A sum of squares for the Majorana–Hubbard model on an infinite chain of linked squares

The γᵢ are Hermitian, with γᵢγⱼ + γⱼγᵢ = 2δᵢⱼ, and both fermion parities are allowed. A string is a Hermitian product such as iγ₁γ₂, and squares to 1. H is the sum of h over all shifts of the site numbers by multiples of 4. Enclose the ground-state energy per cell, e₀, for
  (a) h = −2iγ₁γ₂ − 2iγ₁γ₃ + iγ₂γ₄ + iγ₃γ₄ − 2iγ₄γ₅ + 3γ₁γ₂γ₃γ₄
  (b) h = 2iγ₁γ₂ + 2iγ₁γ₃ − 2iγ₂γ₄ − 2iγ₃γ₄ + 2iγ₄γ₅ − γ₁γ₂γ₃γ₄

Bounds are rounded outwards (lower ones down, upper ones up). Unless stated otherwise, percentages come from the rounded numbers as printed.

(a) Giving each term its own lowest eigenvalue, e₀ ≥ −11. The aim is to write the energy as a constant plus squares A†A, whose means cannot be negative. H is unchanged by shifts. Average the ground state over them, and write ≃ between operators that then have equal means. Take
  A₁ = 3 + iγ₁γ₂ − iγ₁γ₃ − 10iγ₄γ₅ − 4γ₄γ₆ − 10γ₄γ₇
    A₁†A₁ = 227 + 6iγ₁γ₂ − 6iγ₁γ₃ − 60iγ₄γ₅ + 20γ₁γ₂γ₄γ₅ − 20γ₁γ₃γ₄γ₅ − 80iγ₅γ₆ − 200iγ₅γ₇ ≃ 227 − 74iγ₁γ₂ − 206iγ₁γ₃ − 60iγ₄γ₅ + 20γ₁γ₂γ₄γ₅ − 20γ₁γ₃γ₄γ₅
  A₂ = 10 − 2iγ₁γ₂ + 2iγ₁γ₃ + 2iγ₂γ₄ + 2iγ₃γ₄ − 5iγ₄γ₅ + 10γ₁γ₂γ₃γ₄
    A₂² = 241 − 80iγ₁γ₂ + 80iγ₁γ₃ + 80iγ₂γ₄ + 80iγ₃γ₄ − 100iγ₄γ₅ + 216γ₁γ₂γ₃γ₄ − 20γ₁γ₂γ₄γ₅ + 20γ₁γ₃γ₄γ₅
Let W = A₁†A₁ + A₂², and compare it with the energy term by term:
operator | coefficient in W | in 80h
iγ₁γ₂ | −74 − 80 = −154 | −160
iγ₁γ₃ | −206 + 80 = −126 | −160
iγ₂γ₄ | 80 | 80
iγ₃γ₄ | 80 | 80
iγ₄γ₅ | −60 − 100 = −160 | −160
γ₁γ₂γ₃γ₄ | 216 | 240
γ₁γ₂γ₄γ₅ | 20 − 20 = 0 | 0
γ₁γ₃γ₄γ₅ | −20 + 20 = 0 | 0
1 | 227 + 241 = 468 | 0
So 80h ≃ W − 468 − 6iγ₁γ₂ − 34iγ₁γ₃ + 24γ₁γ₂γ₃γ₄. As ⟨W⟩ ≥ 0 and no string's mean exceeds 1 in size, e₀ ≥ (−468 − 6 − 34 − 24)/80 = −6.65.

For an upper bound, start from the state with iγ₁γ₃ = 1, iγ₂γ₄ = −1, repeated every four sites. With c = cos θ and s = sin θ, U = exp(iθG/2) has U†PU = cP + i·sPG if P anticommutes with G. Apply U, with all its repeats, in turn for
  G = iγ₂γ₅, c₁ = 40/41, s₁ = 9/41
  G = iγ₂γ₃, c₂ = 24/25, s₂ = −7/25
Only products of the fixed strings have nonzero means in the starting state, so ⟨iγ₁γ₂⟩ = ⟨iγ₃γ₄⟩ = −c₁s₂ = 56/205, ⟨iγ₁γ₃⟩ = c₁c₂ = 192/205, ⟨iγ₂γ₄⟩ = −c₁c₂ = −192/205, ⟨iγ₄γ₅⟩ = s₁ = 9/41, ⟨γ₁γ₂γ₃γ₄⟩ = −c₁² = −1600/1681. This gives ⟨h⟩ = −2·(56/205) − 2·(192/205) − 192/205 + 56/205 − 2·(9/41) + 3·(−1600/1681) ≤ −6.3773.

Hence −6.65 ≤ e₀ ≤ −6.3773, a gap of 4.3% of the trial energy's depth below the spectrum's mean (at 0). A ring of 16 sites gives −6.390 (uncertified). Of the unrounded lower bound's slack in that ring, in shares rounded to add up, the squares in turn hold 12%, 49%, and the leftover terms 39%.

(b) Term by term, e₀ ≥ −11. Average as before. Take
  A₁ = 4 − iγ₁γ₃ + 8iγ₄γ₅ + γ₁γ₄ − 6γ₄γ₆ − γ₄γ₇
    A₁†A₁ = 119 − 8iγ₁γ₃ + 64iγ₄γ₅ + 16γ₁γ₃γ₄γ₅ + 2iγ₃γ₄ − 16iγ₁γ₅ + 96iγ₅γ₆ + 16iγ₅γ₇ ≃ 119 + 8iγ₁γ₃ + 64iγ₄γ₅ + 16γ₁γ₃γ₄γ₅ + 2iγ₃γ₄ − 16iγ₁γ₅ + 96iγ₁γ₂
  A₂ = 4 + 2iγ₁γ₂ + iγ₁γ₃ − 7iγ₂γ₄ − 2γ₁γ₂γ₃γ₄ + 5γ₂γ₃ + 2γ₂γ₅
    A₂†A₂ = 103 + 6iγ₁γ₂ + 56iγ₁γ₃ − 60iγ₂γ₄ − 30γ₁γ₂γ₃γ₄ − 62iγ₃γ₄ + 8iγ₁γ₅ + 28iγ₄γ₅ − 8γ₁γ₃γ₄γ₅
Let W = A₁†A₁ + 2A₂†A₂:
operator | in W | in 60h
iγ₁γ₂ | 96 + 2·6 = 108 | 120
iγ₁γ₃ | 8 + 2·56 = 120 | 120
iγ₂γ₄ | 2·(−60) = −120 | −120
iγ₃γ₄ | 2 + 2·(−62) = −122 | −120
iγ₄γ₅ | 64 + 2·28 = 120 | 120
γ₁γ₂γ₃γ₄ | 2·(−30) = −60 | −60
γ₁γ₃γ₄γ₅ | 16 + 2·(−8) = 0 | 0
iγ₁γ₅ | −16 + 2·8 = 0 | 0
1 | 119 + 2·103 = 325 | 0
So 60h ≃ W − 325 + 12iγ₁γ₂ + 2iγ₃γ₄. Thus e₀ ≥ (−325 − 12 − 2)/60 = −5.65.

For an upper bound, start from the state with iγ₁γ₂ = −1, iγ₃γ₄ = 1, repeated every four sites. Apply U, with all its repeats, for
  G = iγ₃γ₅, c₁ = 24/25, s₁ = 7/25
Then ⟨iγ₁γ₂⟩ = −c₁ = −24/25, ⟨iγ₁γ₃⟩ = ⟨iγ₂γ₄⟩ = 0, ⟨iγ₃γ₄⟩ = c₁ = 24/25, ⟨iγ₄γ₅⟩ = −s₁ = −7/25, ⟨γ₁γ₂γ₃γ₄⟩ = c₁² = 576/625. This gives ⟨h⟩ = 2·(−24/25) − 2·(24/25) + 2·(−7/25) − 576/625 = −5.3216.

Hence −5.65 ≤ e₀ ≤ −5.3216, a gap of 6.2% of the trial energy's depth below the spectrum's mean (at 0). A ring of 16 sites gives −5.427. The squares hold 38%, 24%, and the leftover terms 38%.